Random isotopes in a harmonic pyrochlore lattice: the zero-point energy

Atoms of mass 1 on an infinite pyrochlore lattice move in three dimensions. A spring along the unit vector d costs ½K(d·(x_i − x_j))², with K = 1 to first neighbours (3 springs per atom). Independently, with probability 1/2, each atom has its mass multiplied by 1/4.
Bound the quantum ground-state energy per atom, e, with ħ = 1.

Bounds and ranges, including those in percent, are rounded outwards (lower ends down, upper ends up). Gaps and other percentages come from the printed bounds.

Let ξ = 1 or 4 be the factor on an atom's inverse mass, so that ξ_k = ⟨ξᵏ⟩ = 5/2, 17/2, 65/2, 257/2, 1025/2. With D the force-constant matrix in mass-weighted coordinates, e = ½ tr √D per atom. This is 1.8028 to 1.8214 if every ξ = 1, and 3.6056 to 3.6427 if every ξ = 4. It is jointly concave in the ξ's and, as a trace norm, jointly convex in their square roots. By Jensen's inequality, the uniform crystal with ξ = 5/2 gives e ≤ 2.880, and that with ξ = 9/4 = ⟨√ξ⟩² gives e ≥ 2.704. The latter is also the energy of two pure domains, up to rounding.

At most μ₀ = 3 modes per atom can have ω > 0. The moments μ_k = tr Dᵏ per atom are sums over closed walks on the atoms. Staying has the matrix weight Σ K ddᵀ/m, and stepping along a spring −K ddᵀ/m. Using one atom j times brings a factor ξ_j:
μ₁ = 6ξ₁ = 15
μ₂ = 18ξ₂ + 6ξ₁² = 381/2
μ₃ = 66ξ₃ + 54ξ₁ξ₂ + (3/2)ξ₁³ = 53055/16
μ₄ = 258ξ₄ + 264ξ₁ξ₃ + 114ξ₂² + 54ξ₁²ξ₂ + ¾ξ₁⁴ = 4207203/64
μ₅ = 1026ξ₅ + 1290ξ₁ξ₄ + 1080ξ₂ξ₃ + (795/2)ξ₁²ξ₃ + 375ξ₁ξ₂² + (165/4)ξ₁³ξ₂ = 89122725/64

Now 2e sums ω over the modes, and μ_k sums ω²ᵏ. By Hölder's inequality, e ≤ ½√(μ₀μ₁) ≤ 3.355 and e ≥ ½√(μ₁³/μ₂) ≥ 2.104. Polynomials that are nonnegative for ω ≥ 0 and have no odd power beyond ω, summed over the modes, do better:
(ω − 1.5)²(ω − 4.5)²(ω² + 12ω + 42.75) = ω⁶ − 51.75ω⁴ + 1189.6875ω² − 2916ω + 1947.796875 ≥ 0, so 5832e ≤ 1947.796875μ₀ + 1189.6875μ₁ − 51.75μ₂ + μ₃, or e ≤ 2.941.
ω(ω − 3)²(ω − 4)²(61ω³ + 854ω² + 4309ω + 8232) = 61ω⁸ − 3194ω⁶ + 64621ω⁴ − 762480ω² + 1185408ω ≥ 0, so 2370816e ≥ 762480μ₁ − 64621μ₂ + 3194μ₃ − 61μ₄, or e ≥ 2.407.

Such polynomials with n double roots need the moments up to μ_2n, and the best roots are Gauss nodes. The moments are exact, from an expansion in the fluctuations of ξ with the listed number of terms.
n | μ_2n/μ_(2n−1) | terms | e ≥ | e ≤ | gap/upper bound | seconds from n − 1 to n
2 | 19.8 | 2652 | 2.477 | 2.936 | 16% | 0.01
3 | 22.1 | 22044 | 2.586 | 2.847 | 9.2% | 0.07
4 | 23.3 | 172452 | 2.635 | 2.799 | 5.9% | 0.6
5 | 24.1 | 1317900 | 2.673 | 2.782 | 3.9% | 4
The moments haven't caught up with the lower bound from uniform crystals, and 2.704 ≤ e ≤ 2.782.

The random mixture lies at most 2.9% above two pure domains. At other probabilities, with n = 4 or the domains for the lower bound:
probability | μ₁ | μ₂ | e ≥ | e ≤ | excess over domains
0.1 | 7.8 | 55.14 | 1.983 (domains) | 2.058 | at most 3.8%
0.25 | 10.5 | 103.875 | 2.253 (domains) | 2.338 | at most 3.8%
0.75 | 19.5 | 283.875 | 3.154 (domains) | 3.248 | at most 3.0%
0.9 | 22.2 | 343.14 | 3.425 (domains) | 3.511 | at most 2.6%